Density-matrix bounds for H₃GeSeH as the Ge–Se bond stretches, (6e, 6o)

The model geometry is Cs, with these bond lengths in Å: Ge–Se 2.36; Ge–H1, Ge–H2 1.54; Ge–H3 1.53; Se–H4 1.47. Angles: H3–Ge–Se 105°, H1–Ge–Se 111°, H4–Se–Ge 93°. Dihedrals: H1–Ge–Se–H4 61°, H3–Ge–Se–H4 180°. From there Ge–Se is set to r = 2.36, 2.8, 3.4, 4, 4.7 and 5.9 Å, the pieces moving rigidly. At each point H is the Coulomb Hamiltonian of 6 electrons in the 6 natural orbitals of a ¹A′ CASSCF/def2-SVP solution, with 32 inner orbitals (22 a′, 10 a″) kept full. This finite model is defined by its integrals in double precision, and its lower bounds say nothing about the continuum.

Orbitals at 2.36 Å (Cs labels; main atomic weights):
1 (a′): σ(Ge–H3); H3 1s 39%, Ge 4p 27%, Ge 4s 15%
2 (a′): σ(Ge–Se); Se 4p 61%, Ge 4p 25%
3 (a′): σ(Se–H4); Se 4p 49%, H4 1s 40%
4 (a′): σ*(Se–H4); Se 4p 44%, H4 1s 39%
5 (a′): σ*(Ge–Se, Ge–H3); Ge 4s 26%, H3 1s 26%, Ge 4p 16%
6 (a′): σ*(Ge–Se, Ge–H3); Ge 4p 43%, H3 1s 17%, non-valence 14%

E(r) is H's lowest singlet eigenvalue, in millihartree (mEh) from −4476.993 hartree. The correlation energy will mean its depth below the restricted Hartree–Fock solution of H that is reached from Φ, the closed-shell determinant of these orbitals with most weight in that state. How do the lower bounds hold up along this path, and do MP2 or coupled cluster fall below them?

Energy bounds are rounded outwards (lower ones down, upper ones up), and MP2, CCSD and CCSD(T) energies towards E. The bounds' gaps, and the percentages that follow, come from the printed numbers, and are rounded up where marked ≤.

⟨H⟩ is linear in the one- and two-electron density matrices (the moments), so its minimum under conditions that every state obeys is a lower bound, here certified in interval arithmetic. The minimizing moments are called the optimum. With annihilators a, occupations n = a†a and their total N, ⟨B†B⟩ ≥ 0 for any linear combination B of monomials aa (D), a†a† (Q) or a†a (G). For aaa (T1) or a†aa (T2), the three-electron terms cancel in ⟨B†B + BB†⟩ ≥ 0. The moments are spin-invariant, and obey the sum rules ⟨X(N − 6)⟩ = ⟨XS_z⟩ = 0 for X = 1 or a†a.

Full CI gives the trial state Ψ (¹A′), which is numerically exact, so the gaps below are the lower bounds' own slack.
r | natural occupations | weight of Φ | correlation energy | E ≤
2.36 Å | 1.98 1.98 1.97 0.03 0.02 0.02 | 0.96 | 42.5 | −42.849
2.8 Å | 1.98 1.97 1.94 0.07 0.03 0.02 | 0.94 | 50.6 | −23.936
3.4 Å | 1.98 1.97 1.78 0.22 0.03 0.02 | 0.87 | 70.0 | 18.466
4 Å | 1.98 1.97 1.50 0.50 0.03 0.02 | 0.73 | 100 | 41.735
4.7 Å | 1.98 1.97 1.22 0.78 0.03 0.02 | 0.60 | 136 | 49.763
5.9 Å | 1.98 1.97 1.04 0.96 0.03 0.02 | 0.51 | 173 | 51.575

Lower bounds, with each gap as a share of the correlation energy:
r | DQ | DQG | DQG+T1 | DQG+T1+T2
2.36 Å | −82.0 (92%) | −44.549 (4.0%) | −43.135 (0.67%) | −42.858 (0.021%)
2.8 Å | −68.5 (88%) | −25.848 (3.8%) | −24.136 (0.40%) | −23.949 (0.026%)
3.4 Å | −169.8 (269%) | 16.39 (3.0%) | 18.279 (0.27%) | 18.454 (0.017%)
4 Å | −277 (319%) | 39.974 (1.8%) | 41.629 (0.11%) | 41.729 (0.0060%)
4.7 Å | −370 (309%) | 48.636 (0.83%) | 49.727 (0.026%) | 49.761 (≤ 0.0015%)
5.9 Å | −488 (312%) | 50.878 (0.40%) | 51.569 (0.0035%) | 51.574 (≤ 0.00058%)
mean seconds | 0.1 | 0.3 | 0.5 | 2.5

Next is the DQG optimum, uncertified. An eigenvalue is the least value of a condition's mean square over B with coefficients of norm 1 (– if above −10⁻⁵).
r | DQG gap | largest difference from Ψ's occupations | T1 eigenvalue | T2 eigenvalue | gap closed by T1
2.36 Å | 1.700 | 0.0018 | −0.0028 | −0.0044 | 83%
2.8 Å | 1.912 | 0.0029 | −0.0039 | −0.0061 | 90%
3.4 Å | 2.076 | 0.0020 | −0.0065 | −0.0099 | 91%
4 Å | 1.761 | 0.0096 | −0.0079 | −0.011 | 94%
4.7 Å | 1.127 | 0.015 | −0.0078 | −0.011 | 97%
5.9 Å | 0.697 | 0.012 | −0.0076 | −0.011 | 99.1%

At 2.36 Å, Ψ has the leading weights |222000⟩ 0.963, |220200⟩ 0.0081, |022020⟩ 0.0036 (digits are occupations of that point's natural orbitals, in order). The DQG optimum violates T1, for example on orbitals 1 [σ(Ge–H3)], 2 [σ(Ge–Se)], 3 [σ(Se–H4)], 4 [σ*(Se–H4)] and 5 [σ*(Ge–Se, Ge–H3)]. Take B₁ = a₄↑a₂↑a₁↑, B₂ = a₅↑a₃↑a₁↑ and B₃ = a₅↑a₂↑a₁↑ (braces are anticommutators).
rounded mean of | Ψ | DQG
{B₁†, B₁} = n₁↑n₂↑n₄↑ + (1−n₁↑)(1−n₂↑)(1−n₄↑) = 1 − n₁↑ − n₂↑ − n₄↑ + n₁↑n₂↑ + n₁↑n₄↑ + n₂↑n₄↑ | 0.01071 | 0.00838
{B₂†, B₂} = n₁↑n₃↑n₅↑ + (1−n₁↑)(1−n₃↑)(1−n₅↑) | 0.00377 | 0.00274
{B₃†, B₃} = n₁↑n₂↑n₅↑ + (1−n₁↑)(1−n₂↑)(1−n₅↑) | 0.00190 | 0.00201
{B₁†, B₂} = [n₁↑ + (1−n₁↑)]a†₂↑a†₄↑a₅↑a₃↑ = a†₂↑a†₄↑a₅↑a₃↑ | 0.00244 | 0.00262
{B₁†, B₃} = [n₁↑n₂↑ − (1−n₁↑)(1−n₂↑)]a†₄↑a₅↑ = −(1 − n₁↑ − n₂↑)a†₄↑a₅↑ | 0.00296 | 0.00277
{B₂†, B₃} = [n₁↑n₅↑ − (1−n₁↑)(1−n₅↑)]a†₃↑a₂↑ = −(1 − n₁↑ − n₅↑)a†₃↑a₂↑ | −0.00101 | −0.00124
For B = B₁ − 2B₂ − 2B₃, the last column gives ⟨B†B + BB†⟩ = 0.00838 + 4×0.00274 + 4×0.00201 − 4×0.00262 − 4×0.00277 − 8×0.00124 = −0.00410, against 0.00371 in Ψ. Alone, this 3×3 block gives E ≥ −44.524, closing 1.5% of the gap.

That optimum also violates T2, for example on orbitals 5, 6 [σ*(Ge–Se, Ge–H3)]. Take B₁ = a†₆↓a₆↑a₅↑ and B₂ = a†₅↓a₆↑a₅↑.
rounded mean of | Ψ | DQG
{B₁†, B₁} = n₅↑n₆↑(1−n₆↓) + (1−n₅↑)(1−n₆↑)n₆↓ = n₆↓ + n₅↑n₆↑ − n₅↑n₆↓ − n₆↑n₆↓ | 0.00254 | 0.00173
{B₂†, B₂} = n₅↑(1−n₅↓)n₆↑ + (1−n₅↑)n₅↓(1−n₆↑) | 0.00210 | 0.00078
{B₁†, B₂} = −[n₅↑n₆↑ − (1−n₅↑)(1−n₆↑)]a†₅↓a₆↓ = (1 − n₅↑ − n₆↑)a†₅↓a₆↓ | −0.00205 | −0.00131
In the last column the cross term's size exceeds the Cauchy–Schwarz limit √(0.00173×0.00078) = 0.00116. For B = 2B₁ + 3B₂, ⟨B†B + BB†⟩ = 4×0.00173 + 9×0.00078 − 12×0.00131 = −0.00178, against 0.00446 in Ψ. Alone, this 2×2 block gives E ≥ −44.546, closing 0.2% of the gap.

At 3.4 Å, where the DQG gap is largest in mEh, Ψ has the leading weights |222000⟩ 0.869, |220200⟩ 0.104, |202020⟩ 0.012. The DQG optimum violates T1, for example on orbitals 2 [σ(Se–H4)], 3 [σ(Ge–Se)] and 5 [σ*(Se–H4)]. For B = a₅↓a₃↑a₂↑, {B†, B} = n₂↑n₃↑n₅↓ + (1−n₂↑)(1−n₃↑)(1−n₅↓) = 1 − n₂↑ − n₃↑ − n₅↓ + n₂↑n₃↑ + n₂↑n₅↓ + n₃↑n₅↓ has the rounded mean 0.000 in Ψ, but −0.003 in that optimum. Alone, this inequality gives E ≥ 16.650, closing 13% of the gap.

That optimum also violates T2, for example on orbitals 2 [σ(Se–H4)], 4 [σ*(Ge–Se)] and 5 [σ*(Se–H4)]. For B = a†₄↓a₅↑a₂↑, {B†, B} = n₂↑(1−n₄↓)n₅↑ + (1−n₂↑)n₄↓(1−n₅↑) = n₄↓ − n₂↑n₄↓ + n₂↑n₅↑ − n₄↓n₅↑ has the rounded mean 0.000 in Ψ, but −0.003 in that optimum. Alone, this inequality gives E ≥ 16.640, closing 12% of the gap.

At 5.9 Å, Ψ has the leading weights |222000⟩ 0.506, |220200⟩ 0.467, |202020⟩ 0.0073. The DQG optimum violates T2, for example on orbitals 2 [σ(Se–H4)], 3 [σ(Ge–Se)], 4 [σ*(Ge–Se)] and 5 [σ*(Se–H4)]. Take B₁ = a†₃↓a₅↓a₂↑ and B₂ = a†₄↑a₅↑a₂↑.
rounded mean of | Ψ | DQG
{B₁†, B₁} = n₂↑(1−n₃↓)n₅↓ + (1−n₂↑)n₃↓(1−n₅↓) = n₃↓ − n₂↑n₃↓ + n₂↑n₅↓ − n₃↓n₅↓ | 0.0002 | 0.0015
{B₂†, B₂} = n₂↑(1−n₄↑)n₅↑ + (1−n₂↑)n₄↑(1−n₅↑) | 0.0009 | −0.0010
{B₁†, B₂} = −[n₂↑ + (1−n₂↑)]a†₄↑a†₅↓a₅↑a₃↓ = −a†₄↑a†₅↓a₅↑a₃↓ | 0.0000 | −0.0035
The last column's −0.0010 for B₂ is already impossible, and the cross term makes it worse. For B = B₁ + B₂, ⟨B†B + BB†⟩ = 0.0015 − 0.0010 − 2×0.0035 = −0.0065, against 0.0011 in Ψ. Alone, this 2×2 block, the better of two tried, gives E ≥ 50.929, closing 7.3% of the gap.

MP2, CCSD (iterated from the CISD amplitudes) and CCSD(T) are floating-point values for the same H, on the restricted Hartree–Fock solution that Φ relaxes to. A value below a lower bound is marked with the first rung that shows it. Unmarked values lie above E.
r | HOMO–LUMO gap (hartree) | MP2 | CCSD | CCSD(T)
2.36 Å | 0.68 | −27.9 | −42.797 | −42.829
2.8 Å | 0.50 | −4.6 | −23.851 | −23.901
3.4 Å | 0.33 | 49.1 | 18.69 | 18.541
4 Å | 0.23 | 89.5 | 42.21 | 41.748
4.7 Å | 0.16 | 111.6 | 50.45 | 49.41 < DQG+T1
5.9 Å | 0.11 | 102.6 | 52.39 | 50.60 < DQG
CCSD(T) is below this H's exact energy at 4.7 Å and 5.9 Å, at 5.9 Å by at least 51.574 − 50.60 = 0.974 mEh (0.56% of the correlation energy).

One point's lower bound and another's upper bound enclose E(5.9 Å) − E(2.36 Å), which the trial energies put at 94.424.
conditions | at least | at most | width over that
DQG | 50.878 − (−42.849) = 93.727 | 51.575 − (−44.549) = 96.124 | 2.5%
DQG+T1 | 51.569 − (−42.849) = 94.418 | 51.575 − (−43.135) = 94.71 | 0.31%
DQG+T1+T2 | 51.574 − (−42.849) = 94.423 | 51.575 − (−42.858) = 94.433 | 0.011%
DQG proves that 2.36 Å is the lowest of these points in this orbital space, whereas DQ cannot rule out 2.8 Å, 3.4 Å, 4 Å, 4.7 Å or 5.9 Å.